Two electrons in a prolate quantum dot

Two electrons in a trap with frequencies 1.5, 1.5 and 1 have the relative Hamiltonian H = p² + ¼[2.25(x² + y²) + z²] + λ/r on ℝ³, in oscillator units, with λ = 9. E₁ ≤ E₂ ≤ … are its singlet levels that are odd in z, with angular momentum 1 about that axis.

Bounds, including ρ, are rounded outwards (lower ones down, upper ones up). Gaps come from the printed numbers.

At λ = 0, the levels (i + ½) + 1.5(j + 1), with i odd and j = 1, 3, …, begin with 4.5 at (1, 1), 6.5 at (3, 1), 7.5 at (1, 3), 8.5 at (5, 1), 9.5 at (3, 3), 10.5 at (1, 5), 10.5 at (7, 1) and 11.5 at (5, 3). The tangent 9/r ≥ 13.5/2.95 − 4.5r²/2.95³ takes 0.7011 off each squared trap frequency, leaving modes 0.5467 and 1.2445. So E₁ ≥ 7.885 from 4.5763 + 1.5 × 0.5467 + 2 × 1.2445 and E₂ ≥ 8.978 from 4.5763 + 3.5 × 0.5467 + 2 × 1.2445.

Trial functions are rᵏ Y(l, m = 1) exp(−0.3r²), with θ the angle from the z axis and |l| ≤ k ≤ D. H sends rᵏ to [l(l + 1) − k(k + 1)]rᵏ⁻² + λrᵏ⁻¹ + (1.2k + 1.8)rᵏ + (0.2025 − 0.3125 cos²θ)rᵏ⁺², and between l = 2, 4 and 6, cos²θ has diagonal 3/7, 37/77, 27/55 and couplings √(8/147) and √(280/4719).

Levels rise with λ, and if Eₙ₊₁ ≥ ρ, a state with mean η < ρ and variance σ² proves Eₙ ≥ η − σ²/(ρ − η). So start from E₈ ≥ 11.5, and raise λ while the Ritz value of E₇ (D = 28) stays under that.
λ | Ritz values just below η | η − σ²/(ρ − η) | from here on
2.5 | 8.50, 9.34, 10.34, 11.27 | 11.4155 − (2.4×10⁻¹⁵)/(11.5 − 11.4155) | E₇ ≥ 11.415
2.75 | 7.54, 8.60, 9.43, 10.43 | 11.3441 − (6.1×10⁻¹⁴)/(11.415 − 11.3441) | E₆ ≥ 11.344
5.25 | 6.79, 8.44, 9.54, 10.24 | 11.2402 − (7.0×10⁻¹⁶)/(11.344 − 11.2402) | E₅ ≥ 11.24
8.25 | 7.95, 9.47, 10.61 | 11.1847 − (3.0×10⁻¹⁵)/(11.24 − 11.1847) | E₄ ≥ 11.184

At λ = 9, take ρ = 11.184. On the lowest three Ritz vectors, each negative eigenvalue μ of H − ρ against (H − ρ)² gives one of Lehmann's lower bounds ρ + 1/μ, from E₃ down. E₁'s gap is relative to its Coulomb shift 3.73.
D | functions | E₃ | E₂ | E₁ | σ² for E₁ | gap | time
4 | 4 | [9.21, 11.16] | [8.16, 10.28] | [−11.04, 8.29] | 0.17 | 518% | 7 ms
6 | 9 | [10.44, 10.91] | [9.60, 9.80] | [8.2250, 8.2319] | 0.018 | 0.18% | 9 ms
8 | 16 | [10.803, 10.874] | [9.698, 9.722] | [8.22816, 8.22853] | 0.0010 | 0.0099% | 10 ms
12 | 36 | [10.86813, 10.86861] | [9.715791, 9.715870] | [8.22838145, 8.22838192] | 1.3×10⁻⁶ | 1.3×10⁻⁵% | 20 ms
16 | 64 | [10.86859053, 10.86859139] | [9.715858193, 9.715858282] | [8.228381797, 8.228381798] | 8.5×10⁻¹⁰ | 2.7×10⁻⁸% | 30 ms
For E₁ alone, ρ = 8.978 would have served too. E₁'s trial state has weights 0.8609, 0.1308, 0.0079, 0.0003 in l = 2, 4, 6, 8, and under 0.0001 in each other l.